Consistent marginals for a spin-½ chain with XX, YY and Z terms

Each site n ∈ ℤ has a spin ½, with Pauli matrices Xₙ, Yₙ, Zₙ, and

H = Σₙ [−XₙXₙ₊₁ − 0.5 YₙYₙ₊₁ − 0.75 Zₙ].

Bound the ground-state energy per site, e, by requiring a cluster's density matrix to look translation invariant.

Gaps and percentages come from the printed, rounded numbers.

On sites 1, 2, 3, sharing each term equally among its copies gives

K = −(1/2) (X₁X₂ + X₂X₃) − (1/4) (Y₁Y₂ + Y₂Y₃ + Z₁ + Z₂ + Z₃),

whose translates add up to H. The sectors of K begin at −1.044 for even parity of the number of steps down from all spins up and −1.3410 for odd. The lowest is a root of 64λ³ − 16λ² − 100λ + 49. So e ≥ −1.3410 (bounds are verified and rounded outwards). Averaged over translations, the true state has the same reduced density matrix (marginal) on sites 1, 2 and on 2, 3, and minimizing ⟨K⟩ under that condition raises the bound to −1.2909. To see what matters, each row below requires one more operator to have the same mean on all its copies in the cluster. Each was picked for its gain and simplicity, from up to 13 tried at that step.

operator | copies' means in the previous optimal density matrix | e ≥ | part of the full gain so far
Zₙ | 0.46, 0.01, 0.46 | −1.2909 | 100%

The multipliers of these conditions add terms that cancel between translates. Rounded, they give the certificate

K′ = −0.5 X₁X₂ − 0.5 X₂X₃ − 0.25 Y₁Y₂ − 0.25 Y₂Y₃ − 0.15 Z₁ − 0.45 Z₂ − 0.15 Z₃.

On ↑↑↓, ↑↓↑, ↓↑↑, ↓↓↓ the matrix is [[−0.45, −0.75, 0, −0.25], [−0.75, 0.15, −0.75, 0], [0, −0.75, −0.45, −0.25], [−0.25, 0, −0.25, 0.75]]. The sectors of K′ begin at −1.097 for even parity and −1.29161 for odd. The lowest is a root of 1600λ³ − 720λ² − 2468λ + 1461. So e ≥ −1.2917. The last row's −1.2909 uses the multipliers before rounding, in a separate certificate.

On sites 1…4, equal shares give −1.2436, and equal marginals on 1, 2, 3 and on 2, 3, 4 give −1.2032.

operator | copies' means in the previous optimal density matrix | e ≥ | part of the full gain so far
Zₙ | 0.63, 0.25, 0.25, 0.63 | −1.2057 | 94%
XₙXₙ₊₁ | 0.818, 0.785, 0.818 | −1.2032 | 100%

Rounded, the multipliers of these conditions give

K″ = −0.24 X₁X₂ − 0.52 X₂X₃ − 0.24 X₃X₄ − 0.16 Y₁Y₂ − 0.18 Y₂Y₃ − 0.16 Y₃Y₄ − 0.06 Z₁ − 0.315 Z₂ − 0.315 Z₃ − 0.06 Z₄.

The sectors of K″ begin at −1.2052 for even parity and −1.203 for odd. So e ≥ −1.2052. The last row's −1.2032 uses the multipliers before rounding, in a separate certificate.

Matrix-product states of bond dimension χ give e ≤ −1.1771 (χ = 2) and −1.1776 (χ = 4 to 32). The best product state found has −1.1406, so the correlation energy is about 0.0370. The table's three lower bounds impose no condition, equal means for the terms of H, and equal marginals. The gap from the third to −1.1776 is given relative to the correlation energy.

cluster | states | no condition | terms of H | marginals | gap | time
1, 2 | 4 | −1.5 | −1.5 | −1.5 | 871% | 0.3 s
1, 2, 3 | 8 | −1.3410 | −1.2909 | −1.2909 | 306% | 0.03 s
1…4 | 16 | −1.2436 | −1.2032 | −1.2032 | 69% | 0.03 s
1…5 | 32 | −1.226 | −1.192 | −1.192 | 39% | 0.04 s
1…6 | 64 | −1.222 | −1.190 | −1.190 | 34% | 0.07 s
1…7 | 128 | −1.208 | −1.1825 | −1.1820 | 12% | 0.6 s

Hence −1.1820 ≤ e ≤ −1.1776. The lower bound comes from the marginals on sites 1…7, by a separate certificate that is not printed. On sites 1…7, operators outside H close 10% of the gap left at −1.1825.

uncertified mean | optimum on 3 spins | on 7 | trial state
XₙXₙ₊₁ | 0.814 | 0.826 | 0.841
YₙYₙ₊₁ | 0.493 | 0.227 | 0.207
Zₙ | 0.307 | 0.323 | 0.311

The optimum has entropy under 0.01 bits on sites 1, 2, 3 but 0.93 on 1, 2, a drop that no translation-invariant state can have. On 1…7 the drop is 0.40 bits.

With coefficient g on O = Zₙ, equal marginals within sites 1…6 and freshly optimized trial states with χ ≤ 16 give:

g | e ≥ | e ≤ | product state | gap | ⟨O⟩ at the optimum | in the trial state
−0.375 | −1.0989 | −1.0916 | −1.0352 | 13% | 0.147 | 0.151
−0.75 | −1.190 | −1.1776 | −1.1406 | 34% | 0.305 | 0.311
−1.125 | −1.3329 | −1.3282 | −1.3164 | 40% | 0.519 | 0.499
−1.5 | −1.5707 | −1.5650 | −1.5625 | 228% | 0.857 | 0.831
−2.25 | −2.28200 | −2.28139 | −2.25000 | 1.9% | 0.980 | 0.982